Bounds without integrals for a well between two plateaus

(a) A particle on the line has H = −d²/dx² + V with V = −2 tanh³x + 36 tanh²x (ħ²/2m = 1). E₀ is its lowest energy. Enclose E₀ between the extremes of local energies.
(b) As in (a), with V = −4 tanh³x + 36 tanh²x.
(c) As in (a), with V = −9 tanh³x + 36 tanh²x.

Bounds are rounded outwards (lower ones down, upper ones up). Gaps and percentages come from the rounded numbers as printed.

(a) Put t = tanh x ∈ (−1, 1), so that t′ = 1 − t² and V = 36t² − 2t³, which tends to 38 on the left and 34 on the right.

The positive function φ = exp(−∫W dx) has the local energy U = Hφ/φ = V + W′ − W². Barta's inequality gives E₀ ≥ inf U. If φ has finite energy, its energy is an average of U, so E₀ ≤ sup U too.

With W = bt³ + at, U = −b²t⁶ − (2ab + 3b)t⁴ − 2t³ + (−a² − a + 3b + 36)t² + a, and inf U is largest near a = 5.44 and b = −0.155. For W = 87t/16 − t³/8,
  W′ = 3t⁴/8 − 93t²/16 + 87/16 and W² = t⁶/64 − 87t⁴/64 + 7569t²/256
  U = −t⁶/64 + 111t⁴/64 − 2t³ + 159t²/256 + 87/16
  U − 87/16 = −t⁶/64 + 111t⁴/64 − 2t³ + 159t²/256 = (256/159)t²(t − 159/256)² + (1/64)t⁴(t + 1)(1 − t) + 553t⁴/5088 ≥ 0
so E₀ ≥ 87/16 > 5.437.

The same form can make sup U small instead. For W = t³/5 + 28t/5,
  W′ = −3t⁴/5 − 5t² + 28/5 and W² = t⁶/25 + 56t⁴/25 + 784t²/25
  U = −t⁶/25 − 71t⁴/25 − 2t³ − 9t²/25 + 28/5
  28/5 − U = t⁶/25 + 71t⁴/25 + 2t³ + 9t²/25 = (25/9)t²(t + 9/25)² + t⁶/25 + 14t⁴/225 ≥ 0
so E₀ ≤ 28/5 = 5.6. Here W runs from −29/5 to 29/5, so φ decays at both ends.

So 5.437 ≤ E₀ ≤ 5.600, a gap of 3.0% of the zero-point energy. Numerically (uncertified) E₀ ≈ 5.5189. On the same scale the lower bound misses it by 1.5%, and the upper by 1.5%.

(b) Put t = tanh x ∈ (−1, 1), so that t′ = 1 − t² and V = 36t² − 4t³, which tends to 40 on the left and 32 on the right.

With W = bt³ + at, U = −b²t⁶ − (2ab + 3b)t⁴ − 4t³ + (−a² − a + 3b + 36)t² + a, and inf U is largest near a = 5.36 and b = −0.313. For W = 16t/3 − t³/3,
  W′ = t⁴ − 19t²/3 + 16/3 and W² = t⁶/9 − 32t⁴/9 + 256t²/9
  U = −t⁶/9 + 41t⁴/9 − 4t³ + 11t²/9 + 16/3
  U − 16/3 = −t⁶/9 + 41t⁴/9 − 4t³ + 11t²/9 = (36/11)t²(t − 11/18)² + (1/9)t⁴(t + 1)(1 − t) + 116t⁴/99 ≥ 0
so E₀ ≥ 16/3 > 5.33.

The same form can make sup U small instead. For W = t³/3 + 17t/3,
  W′ = −t⁴ − 14t²/3 + 17/3 and W² = t⁶/9 + 34t⁴/9 + 289t²/9
  U = −t⁶/9 − 43t⁴/9 − 4t³ − 7t²/9 + 17/3
  57/10 − U = t⁶/9 + 43t⁴/9 + 4t³ + 7t²/9 + 1/30 = (t + 1/2)²[(1/9)t²(t − 1/2)² + (29/6)(t − 5/58)² + 11/232] + (5/16)(t + 1/5)² ≥ 0
so E₀ ≤ 57/10 = 5.7. Here W runs from −6 to 6, so φ decays at both ends.

So 5.33 ≤ E₀ ≤ 5.70, a gap of 6.7% of the zero-point energy. Numerically (uncertified) E₀ ≈ 5.513. On the same scale the lower bound misses it by 3.3%, and the upper by 3.4%.

(c) Put t = tanh x ∈ (−1, 1), so that t′ = 1 − t² and V = 36t² − 9t³, which tends to 45 on the left and 27 on the right.

With W = bt³ + at, U = −b²t⁶ − (2ab + 3b)t⁴ − 9t³ + (−a² − a + 3b + 36)t² + a, and inf U is largest near a = 5.15 and b = −0.721. For W = 41t/8 − 3t³/4,
  W′ = 9t⁴/4 − 59t²/8 + 41/8 and W² = 9t⁶/16 − 123t⁴/16 + 1681t²/64
  U = −9t⁶/16 + 159t⁴/16 − 9t³ + 151t²/64 + 41/8
  U − 41/8 = −9t⁶/16 + 159t⁴/16 − 9t³ + 151t²/64 = (1296/151)t²(t − 151/288)² + (9/16)t⁴(t + 1)(1 − t) + 957t⁴/1208 ≥ 0
so E₀ ≥ 41/8 > 5.12.

The same form can make sup U small instead. For W = 2t³/3 + 35t/6,
  W′ = −2t⁴ − 23t²/6 + 35/6 and W² = 4t⁶/9 + 70t⁴/9 + 1225t²/36
  U = −4t⁶/9 − 88t⁴/9 − 9t³ − 67t²/36 + 35/6
  283/48 − U = 4t⁶/9 + 88t⁴/9 + 9t³ + 67t²/36 + 1/16 = (t + 1/2)²[(4/9)t²(t − 1/2)² + (t − 1/2)² + 9t²] + t²/12 ≥ 0
so E₀ ≤ 283/48 < 5.90. Here W runs from −13/2 to 13/2, so φ decays at both ends.

With W = kt² + bt + a, U = −k²t⁴ − (2bk + 2k + 9)t³ + (−2ak − b² − b + 36)t² + (2k − 2ab)t + b − a², and inf U is largest near a = −0.126, b = 5.47 and k = −0.697. For W = −7t²/10 + 273t/50 − 1/8,
  W′ = 7t³/5 − 273t²/50 − 7t/5 + 273/50 and W² = 49t⁴/100 − 1911t³/250 + 149933t²/5000 − 273t/200 + 1/64
  U = −49t⁴/100 + 11t³/250 + 2767t²/5000 − 7t/200 + 8711/1600
  U − 136/25 = (t − 1/30)²[(t + 1)(188/375 − 49t/100) + 1601/30000] + (166t/84375 + 2819/750000) ≥ 0
so E₀ ≥ 136/25 = 5.44.

So 5.44 ≤ E₀ ≤ 5.90, a gap of 8.4% of the zero-point energy. Numerically (uncertified) E₀ ≈ 5.482. On the same scale the lower bounds 5.12 and 5.44 miss it by 6.6% and 0.77%, and the upper by 7.6%.